Free energy of the three-state Potts antiferromagnet in a field on the edge-decorated honeycomb lattice

The infinite edge-decorated honeycomb lattice has sites A to E in each cell (x,y). The bonds are A–B, A–C, A–E(0,−1), B–D(−1,0), C–D, D–E and their translates, where a bare letter means cell 0. Each site has a colour a, b or c. δᵢⱼ is 1 for equal colours, uᵢ is 1 for colour a, and both are otherwise 0. The Boltzmann weight has a factor (1/5)^δᵢⱼ for each bond and 3^uᵢ for each site. Z sums these weights on a box of N sites with free boundaries. Bound p = lim (ln Z)/N, which is −βf per site.

Bounds are rounded outwards (lower ones down, upper ones up). Gaps and percentages come from the printed numbers.

Give the states a, b, c independent probabilities (1/29, 14/29, 14/29) on A and D; (6/7, 1/14, 1/14) on B, C and E. By Gibbs–Bogoliubov, p is at least any state's entropy plus its mean log weight, here 0.63318 + 0.11823 ln(1/5) + 0.52808 ln 3, so p ≥ 1.0230.

Order the sites by y, then x, then letter, and write the weight as a product of one factor W per site, which depends on that site and on a few earlier ones, its shield. Summing over the last site turns its W into a number R(shield), and so on backwards, so each site multiplies Z by between min R and max R. Moving a positive factor from some sites in one W to their translates in another leaves p unchanged, and can make R more even. Each site is numbered 0, and its shield 1, 2, … is the first k of its list, but always includes those before the semicolon, with which it interacts.
A: E(0,−1); D(−1,0), E(1,−1), E(−1,0), E(2,−1), E(−2,0)
B: A, D(−1,0);
C: A; E(1,−1), E(−1,0), E(2,−1), E(−2,0), E(3,−1)
D: C; E(1,−1), E(−1,0), E(2,−1), E(−2,0), E(3,−1)
E: D; E(−1,0), E(2,−1), E(1,−1), E(−2,0), E(3,−1)
Shield states are listed up to exchanging b and c.

With nothing moved, only the sites that interact with site 0 matter.
A: W = (1/5)^δ₀₁ · 3^u₀, so R(a) = 3/5 + 2 = 13/5, R(b) = 3 + 1/5 + 1 = 21/5.
B: W = (1/5)^(δ₀₁ + δ₀₂) · 3^u₀, so R(aa) = 3/25 + 2 = 53/25, R(ab) = R(ba) = 3/5 + 1/5 + 1 = 9/5, R(bb) = 3 + 1/25 + 1 = 101/25, R(bc) = 3 + 2×1/5 = 17/5.
C: W = (1/5)^δ₀₁ · 3^u₀, so R(a) = 3/5 + 2 = 13/5, R(b) = 3 + 1/5 + 1 = 21/5.
D: W = (1/5)^δ₀₁ · 3^u₀, so R(a) = 3/5 + 2 = 13/5, R(b) = 3 + 1/5 + 1 = 21/5.
E: W = (1/5)^δ₀₁ · 3^u₀, so R(a) = 3/5 + 2 = 13/5, R(b) = 3 + 1/5 + 1 = 21/5.
Hence 13/5 × 9/5 × 13/5 × 13/5 × 13/5 ≤ e^(5p) ≤ 21/5 × 101/25 × 21/5 × 21/5 × 21/5, and 0.881 ≤ p ≤ 1.428.

At k = 1, move factors from 1 of A to 0 of E; 1 of B to 0 of A; 2 of B to 0 of D; 1 of C to 0 of A; 1 of D to 0 of C and 1 of E to 0 of D.
A: W = (1/5)^δ₀₁ · 3^u₀ · (15/13)^u₁ · (8/11)^u₀ · (2/3)^u₀, so R(a) = 48/143 + 2×15/13 = 378/143, R(b) = 16/11 + 1/5 + 1 = 146/55.
B: W = (1/5)^(δ₀₁ + δ₀₂) · 3^u₀ · (11/8)^(u₁ + u₂), so R(aa) = 0.2269 + 2×1.8906 ≈ 4.008, R(ab) = R(ba) = 0.825 + 0.275 + 1.375 = 2.475, R(bb) = 3.000 + 0.040 + 1 = 4.040, R(bc) = 3.000 + 2×0.200 = 3.400.
C: W = (1/5)^δ₀₁ · 3^u₀ · (3/2)^u₁ · (13/15)^u₀, so R(a) = 39/50 + 2×3/2 = 189/50, R(b) = 13/5 + 1/5 + 1 = 19/5.
D: W = (1/5)^δ₀₁ · 3^u₀ · (8/11)^u₀ · (15/13)^u₁ · (2/3)^u₀, so R(a) = 48/143 + 2×15/13 = 378/143, R(b) = 16/11 + 1/5 + 1 = 146/55.
E: W = (1/5)^δ₀₁ · 3^u₀ · (13/15)^u₀ · (3/2)^u₁, so R(a) = 39/50 + 2×3/2 = 189/50, R(b) = 13/5 + 1/5 + 1 = 19/5.
Hence, rounding outwards, 378/143 × 2.475 × 189/50 × 378/143 × 189/50 ≤ e^(5p) ≤ 146/55 × 4.040 × 19/5 × 146/55 × 19/5, and 1.101 ≤ p ≤ 1.204.

At k = 2, move factors from 1,2 of A to 2,0 of D; 1,2 of B to 0,2 of A; 1 of A to 0 of E; 1 of B to 0 of A; 2 of B to 0 of D; 1 of C to 0 of A; 1 of D to 0 of C and 1 of E to 0 of D.
A: W = (1/5)^δ₀₁ · 3^u₀ · (8/7)^δ₁₂ · (19/13)^δ₀₂ · (14/13)^u₁ · (13/20)^u₀ · (9/14)^u₀, so R(aa) = 0.451 + 2×1.231 = 2.913, R(ab) = 0.270 + 1.574 + 1.077 = 2.921, R(ba) = 1.832 + 0.200 + 1 = 3.032, R(bb) = 1.433 + 0.334 + 1.143 = 2.910, R(bc) = 1.2536 + 0.2000 + 1.4615 ≈ 2.915.
B: W = (1/5)^(δ₀₁ + δ₀₂) · 3^u₀ · (13/19)^δ₁₂ · (20/13)^(u₁ + u₂), so R(aa) = 48/247 + 2×400/247 = 848/247, R(ab) = R(ba) = 12/13 + 4/13 + 20/13 = 36/13, R(bb) = 39/19 + 13/475 + 13/19 = 1313/475, R(bc) = 3 + 2×1/5 = 17/5.
C: W = (1/5)^δ₀₁ · 3^u₀ · (14/9)^u₁ · (12/13)^u₀, so R(aa) = R(ab) = 56/65 + 2×14/9 = 2324/585, R(ba) = R(bb) = R(bc) = 36/13 + 1/5 + 1 = 258/65.
D: W = (1/5)^δ₀₁ · 3^u₀ · (7/8)^δ₀₂ · (13/20)^u₀ · (13/12)^u₁ · (9/14)^u₀, so R(aa) = 0.238 + 2×1.083 = 2.404, R(ab) = 0.272 + 0.948 + 1.083 = 2.303, R(ba) = 1.097 + 0.200 + 1 = 2.297, R(bb) = 1.254 + 0.175 + 1 = 2.429, R(bc) = 1.254 + 0.200 + 0.875 = 2.329.
E: W = (1/5)^δ₀₁ · 3^u₀ · (13/14)^u₀ · (14/9)^u₁, so R(aa) = R(ab) = 13/15 + 2×14/9 = 179/45, R(ba) = R(bb) = R(bc) = 39/14 + 1/5 + 1 = 279/70.
Hence, rounding outwards, 2.909 × 1313/475 × 258/65 × 2.296 × 179/45 ≤ e^(5p) ≤ 3.033 × 848/247 × 2324/585 × 2.429 × 279/70, and 1.135 ≤ p ≤ 1.199.

Next, arbitrary moved factors are optimized for each side separately, the lower one by a local search. The upper bound is then the Markov entropy decomposition, which replaces the entropy per site by that of a site given its shield. Gaps are relative to Δ = p − 0.8210, the gain over uniformly random states, which is 0.335 at the midpoint of the best bounds.
k | shield states | p ≥ | p ≤ | gap/Δ | time
1 | 13 | 1.132 | 1.202 | 21% | 0.1 s
2 | 25 | 1.1541 | 1.1585 | 1.3% | 0.1 s
3 | 61 | 1.15572 | 1.15659 | 0.26% | 0.2 s
4 | 169 | 1.15605 | 1.15620 | 0.045% | 0.2 s
5 | 493 | 1.156105 | 1.156135 | 0.0090% | 0.6 s
6 | 1,465 | 1.1561165 | 1.1561210 | 0.0013% | 6 s

The Bethe approximation, 1.1561085, lies 0.0024% of Δ below the best lower bound. At k = 5, the upper bound is 1.428 with nothing moved, 1.2017 with one-site factors, 1.156296 with pairs and 1.156135 with triples, as with all factors.

The local distribution that attains the k = 6 upper bound has, uncertified, ⟨δᵢⱼ⟩ = 0.098 and ⟨uᵢ⟩ = 0.450, against 0.099 and 0.528 in the product state. With the weight 3^(uᵢ) changed to w^(uᵢ), w = 200/67 gives p ≤ 1.1538775 and w = 603/200 gives p ≤ 1.1583672. As p is convex in ln w, with slope ⟨uᵢ⟩, chords to p ≥ 1.1561165 prove 0.4489 ≤ ⟨uᵢ⟩ ≤ 0.4513, averaged over sites.